Gap of a valence-bond solid of spins 5/2 and 3

An infinite chain repeats the sites A, B, C, of spins 5/2, 5/2, 3. H = Σhᵢ has 3P(4) + 3P(5) on AB, P(7/2) + P(9/2) + P(11/2) on BC and P(7/2) + P(9/2) + P(11/2) on CA, where P(J) projects two neighbours on total spin J. Bound the bulk gap Δ.

All bounds are rounded outwards (lower ones down, upper ones up). The percentage width comes from the printed bounds, as does the percentage after “at least”, which is rounded down.

The ground state Ω has n = 2, 3, 3 spin-½ singlets on AB, BC, CA, which caps J at 3, 5/2, 5/2, and is unique by the AKLT argument. With x = Sᵢ·Sᵢ₊₁:
AB: J = 0, 1, 2, 3, 4, 5 has x = −35/4, −31/4, −23/4, −11/4, 5/4, 25/4, so h = −(4x + 35)(4x + 31)(4x + 23)(4x + 11)(8x − 55)/9676800
BC, CA: J = 1/2, 3/2, 5/2, 7/2, 9/2, 11/2 has x = −10, −17/2, −6, −5/2, 2, 15/2, so h = (x + 10)(2x + 17)(x + 6)(8x² − 86x + 215)/151200

Upper bounds. The single mode ΣuᵢSᵢᶻΩ is orthogonal to Ω. Sᵢᶻ raises a bond's total spin J by at most 1, so the bond costs K|uᵢ − uᵢ₊₁|², with K the product of the top J's probability, the mean squared matrix element and the first penalty. Correlations are ⟨SᵢᶻSⱼᶻ⟩ = (Sᵢ+1)(Sⱼ+1)/3 times −n/(n+2) for each bond between.
bond | J: probability | squared element | K | −n/(n+2)
AB | 0: 1/8, 1: 63/200, 2: 7/20, 3: 21/100 | 3 → 4: 20/21 | 3/5 | −1/2
BC | 1/2: 1/3, 3/2: 32/75, 5/2: 6/25 | 5/2 → 7/2: 10/7 | 12/35 | −3/5
CA | 1/2: 1/3, 3/2: 32/75, 5/2: 6/25 | 5/2 → 7/2: 10/7 | 12/35 | −3/5
For uᵢ = (−1)ⁱ a cell has energy 36/7 and squared norm 5512/123, so Δ ≤ 1107/9646. Multiplying uᵢ by 1, 1, 4 on A, B, C changes these to 684/35 and 24772/123, so Δ ≤ 0.0971. Optimizing a plane wave that alters Ω's matrix-product tensors on 1, 2 sites (29, 164 parameters, 0.1 s) gives Δ ≤ 0.0970, 0.0700 at a phase per cell of π. On 1 site, waves with Sᶻ = 0, 1, 2 give 0.0970, 0.0970, 0.336.

On three sites the penalized spins of the two bonds overlap by 6j symbols. The lowest sectors of h₁ + h₂ with several states in which both bonds can be penalized:
sites | total spin | bond spins | overlaps | least nonzero level
ABC | 2 | 4,5 × 7/2,9/2 | [[13√2/42,√22/42], [√33/63,√3/126]] | 19208E⁴ − 153664E³ + 410326E² − 411992E + 136125 = 0, E = 0.7203
ABC | 3 | 4,5 × 7/2,9/2,11/2 | [[4√11/21,19√55/462,√66/154], [2√66/63,5√330/1386,√11/462]] | 0.3600
ABC | 4 | 4,5 × 7/2,9/2,11/2 | [[4/7,25√11/154,√6006/462], [2√26/21,5√286/462,1/√924]] | (E − 1)(38416E⁴ − 307328E³ + 739704E² − 500192E + 39325) = 0, E = 0.09021
ABC | 5 | 4,5 × 7/2,9/2,11/2 | [[√26/42,25√154/462,√66/22], [√39/9,5√231/198,1/√99]] | (E − 1)(E − 4)(588E² − 2352E + 1339) = 0, E = (84 − √3039)/42
BCA | 1 | 7/2 × 7/2 | [[2/7]] | 5/7
BCA | 2 | 7/2,9/2 × 7/2,9/2 | [[38/63,4√11/63], [4√11/63,5/126]] | (98E² − 133E + 33)(98E² − 259E + 159) = 0, E = (19 − √97)/28
BCA | 3 | 7/2,9/2,11/2 × 7/2,9/2,11/2 | [[37/63,2√5/9,√6/21], [2√5/9,239/1386,√30/231], [√6/21,√30/231,1/462]] | (4116E³ − 9212E² + 5425E − 330)(4116E³ − 15484E² + 17969E − 6600) = 0, E = 0.06857
BCA | 4 | 7/2,9/2,11/2 × 7/2,9/2,11/2 | [[1/21,46√11/231,√6006/231], [46√11/231,191/462,√546/231], [√6006/231,√546/231,1/66]] | (E − 2)(588E² − 868E + 275)(588E² − 1484E + 891) = 0, E = (31 − 2√34)/42
CAB has the same least levels as ABC.
Over all sectors, listed or not, the nonzero levels are at least 0.0902 on ABC and CAB; 0.0685 on BCA. As H² ≥ Σ(hᵢ + hᵢ₊₁)² − Σhᵢ², and h² is at most its largest weight times h, H² ≥ γH holds with γ, set by AB, equal to 0.0902 + 0.0902 − 3, which is not positive.

Lower bounds. Let εₘ be the least nonzero level of m consecutive terms with open ends. Terms more than 1 apart commute, so their products are ≥ 0, and ‖h‖ ≤ 3. Squaring the block and adding its translates, as Knabe did, then gives Δ ≥ (mεₘ − 3)/(m − 1), which no length below makes positive. More flexibly, a semidefinite program makes Σᵢⱼhᵢhⱼ/(m − |i − j|) − γΣhᵢ/m + Y⊗1 − 1⊗Y ≥ 0 on the block, where Y acts on the excited states of m − 1 terms, within each total spin. Over all translates Y cancels and only distant products are missing, so H² ≥ γH and Δ ≥ γ.
m | largest matrix | εₘ ≥ | its total spin and sites | unknowns in Y | γ | seconds
2 | 6 | 0.0685 | 3, BCA | 8 | fails (≈ −1.2) | 0.1
3 | 28 | 0.0681 | 3/2, ABCA | 195 | fails (≈ −0.13) | 0.5
4 | 141 | 0.0714 | 4, ABCAB | 5154 | 0.0364 | 34

What mattered at m = 4. Each version of that inequality is limited by a worst block state (uncertified), whose products at distance 0, 1, … add up to about the best γ, in units of its energy. With Y = 0 it has 10, 40, 40, 10% of its energy on successive terms, whereas Y forces equal shares, on average over where the block starts.
version | % of its energy in the leading parts of h | products by distance | γ
Y = 0 | BC(7/2): 31, CA(7/2): 31, AB(4): 15, BC(9/2): 9, the rest: 14 | 1.390, −1.873, 0.195, 0.002 | none
no products beyond distance 1 | BC(7/2): 26, CA(7/2): 26, AB(4): 19, BC(9/2): 11, the rest: 18 | 1.500, −1.874 | none
full | BC(7/2): 35, CA(7/2): 35, AB(4): 14, BC(9/2): 7, the rest: 9 | 1.3226, −1.4900, 0.1946, 0.0092 | 0.0364

So 0.0364 ≤ Δ ≤ 0.0700, a width of 48% of the upper bound. The bound from the best explicit u above is too high by at least 38%.